Casimir inequalities for a spin-(½, ½, 3/2) Heisenberg strip with three sites and one octagon per cell

Each cell n ∈ ℤ has spins aₙ, bₙ and cₙ of lengths ½, ½ and 3/2 (ħ = 1), and

H = Σₙ [2 (aₙ·bₙ + aₙ·bₙ₊₁) + 3 (bₙ·cₙ₊₁ + cₙ·aₙ₊₂)].

Bound the ground-state energy per cell, e, in exact rationals by adding angular momenta.

Bounds are rounded outwards (lower ones down, upper ones up), but a fraction's decimal after ≈ is rounded to the nearest. The gap and percentages come from the printed bounds.

Averaged over n, let x = ⟨aₙ·bₙ⟩, y = ⟨aₙ·bₙ₊₁⟩ and z = ⟨bₙ·cₙ₊₁ + cₙ·aₙ₊₂⟩/2, so that e = 2x + 2y + 6z. A block here is two groups of spins, with one coupling inside each and one between them. The pairs in a group of total length A add up to [A(A + 1) − Σs(s + 1)]/2, and groups of lengths A ≥ B have a scalar product in [−B(A + 1), AB]. A block's lowest level, averaged over its images under the lattice's symmetries, is a linear inequality on the means, and a linear program combines these.

Single bonds give x ≥ −3/4, y ≥ −3/4 and z ≥ −5/4, so e ≥ −3/2 − 3/2 − 15/2 = −21/2 = −10.5.

Blocks of three spins:
- b₁·(a₁ + c₂) ≥ −½×(2 + 1), so x + z ≥ −3/2 (the last optimum had −2).
- b₂·(a₁ + c₃) ≥ −½×(2 + 1), so y + z ≥ −3/2 (was −2).
Then e = 2(x + z) + 2(y + z) + 2z ≥ −3 − 3 − 5/2 = −17/2 = −8.5. An optimal point is x = −1/4, y = −1/4, z = −5/4. Such blocks of four, five or six gain nothing in x, y and z alone.

Bring in the uncoupled p = ⟨bₙ·cₙ + cₙ·aₙ₊₁⟩/2, q = ⟨cₙ·cₙ₊₁⟩, r = ⟨aₙ·cₙ₊₁ + cₙ·bₙ₊₂⟩/2 and t = ⟨aₙ·cₙ₊₂ + cₙ·bₙ₊₃⟩/2, which must cancel in the end:
- With a₁ + c₂ of length 1 or 2, 4 b₁·(a₁ + c₂) + a₁·c₂ is at least −4 − 5/4 = −21/4 or −6 + 3/4 = −21/4, so 4x + 4z + r ≥ −21/4.
- With a₁ + c₂ and b₂ + c₃ of lengths (1, 1), (1, 2), (2, 1) or (2, 2), −2 (a₁ + c₂)·(b₂ + c₃) + a₁·c₂ + 2 b₂·c₃ is at least −2 − 5/4 − 5/2 = −23/4, −4 − 5/4 + 3/2 = −15/4, −4 + 3/4 − 5/2 = −23/4 or −8 + 3/4 + 3/2 = −23/4, so −2y + 2z − 2p − 2q + r − 2t ≥ −23/4.
- With a₁ + c₃ of length 1 or 2, 4 b₂·(a₁ + c₃) + a₁·c₃ is at least −4 − 5/4 = −21/4 or −6 + 3/4 = −21/4, so 4y + 4z + t ≥ −21/4.
- With a₁ + c₁ and b₂ + c₂ of lengths (1, 1), (1, 2), (2, 1) or (2, 2), −2 (a₁ + c₁)·(b₂ + c₂) + 2 a₁·c₁ + b₂·c₂ is at least −2 − 5/2 − 5/4 = −23/4, −4 − 5/2 + 3/4 = −23/4, −4 + 3/2 − 5/4 = −15/4 or −8 + 3/2 + 3/4 = −23/4, so −2y + p − 2q − 2r ≥ −23/4.
- With c₂ + c₃ of length 0, 1, 2 or 3, −6 a₁·(c₂ + c₃) + c₂·c₃ is at least 0 − 15/4 = −15/4, −3 − 11/4 = −23/4, −6 − 3/4 = −27/4 or −9 + 9/4 = −27/4, so q − 6r − 6t ≥ −27/4.
Then e = (1/2)(4x + 4z + r) + (5/39)(y + z) + (1/78)(−2y + 2z − 2p − 2q + r − 2t) + (19/39)(4y + 4z + t) + (1/39)(−2y + p − 2q − 2r) + (74/39)z + (1/13)(q − 6r − 6t) ≥ −21/8 − 5/26 − 23/312 − 133/52 − 23/156 − 185/78 − 27/52 = −331/39 ≈ −8.4872. An optimal point is x = −19/78, y = −1/4, z = −5/4, p = −95/156, q = 109/52, r = 113/156, t = 3/4.

All two-group blocks of up to six among nine consecutive spins (ordered a₁, b₁, c₁, a₂, …), with 16 unknowns, give e ≥ −8.4309 from 15 inequalities, a separate certificate that is not printed. The uncoupled p, q, r and t were picked with hindsight, by trying subsets of the means in this program's certificate.

From above, take products of blocks in which two groups at full length are coupled to their least total spin. The projection theorem gives the moments, and a bond between blocks has their product. Periods of 1, 2 and 3 cells were searched.
- Single spins, repeated every two cells: point a₁, b₂, c₂ up and b₁, c₁, a₂ down. Then x = −1/4, y = 1/4 and z = −3/4, so e ≤ −9/2 = −4.5.
- Pairs, repeated every two cells: couple c₃ with b₂ to total spin 1, pointing down, so that ⟨b₂·c₃⟩ = −5/4, ⟨cᶻ₃⟩ = −5/4 and ⟨bᶻ₂⟩ = 1/4; likewise c₂ with a₄, pointing up; point a₁ up and b₁ down. Then x = (−1/4 − 1/16)/2 = −5/32, y = 1/8 and z = (−2×5/8 − 2×5/4)/4 = −15/16, so e ≤ −91/16 = −5.6875.
- Up to five spins, repeated every two cells: couple c₂ with b₁ + a₄ (spin 1) to total spin ½, pointing down, so that, for example, ⟨b₁·c₂⟩ = −5/4, ⟨cᶻ₂⟩ = −5/6 and ⟨bᶻ₁⟩ = 1/6; likewise c₃ with b₂ + a₅, pointing up. Then x = −1/36, y = 1/36 and z = −5/4, so e ≤ −15/2 = −7.5.

Numerically, locally translation-invariant density matrices on 9 spins certify e ≥ −8.135 (2 s for the best cluster tried), and a matrix-product state of bond dimension 32 certifies e ≤ −7.651 (2 s). The gap between the rational bounds −8.4309 (from all two-group blocks) and −15/2 is 0.931, about 12% of |e| ≈ 7.651.

The matrix-product state has x = −0.1123, y = −0.0470, z = −1.2222, p = 0.0769, q = −0.5218, r = 0.2582 and t = −0.0101 (uncertified). Its excess over −331/39, which includes its own error, is the sum of each inequality's slack times its multiplier:

inequality | slack | multiplier | product
4x + 4z + r ≥ −21/4 | 0.1702 | 1/2 | 0.0851
y + z ≥ −3/2 | 0.2308 | 5/39 | 0.0296
−2y + 2z − 2p − 2q + r − 2t ≥ −23/4 | 4.5678 | 1/78 | 0.0586
4y + 4z + t ≥ −21/4 | 0.1631 | 19/39 | 0.0795
−2y + p − 2q − 2r ≥ −23/4 | 6.4481 | 1/39 | 0.1653
z ≥ −5/4 | 0.0278 | 74/39 | 0.0527
q − 6r − 6t ≥ −27/4 | 4.7396 | 1/13 | 0.3646

These products, from the rounded means, add up to 0.8354.

With coupling J on the z bonds, e = 2x + 2y + 2Jz. Keep to coupled pairs. Other blocks then matter too:
- a₁·(b₁ + b₂) ≥ −½×(1 + 1), so x + y ≥ −1.
- b₂·(a₁ + a₂ + c₃) ≥ −½×(5/2 + 1), so x + y + z ≥ −7/4.

J | optimal x, y, z | e ≥
0 to 1 | −1/4, −3/4, −3/4 | −2 − (3/2)J
1 to 8 | −1/4, −1/4, −5/4 | −1 − (5/2)J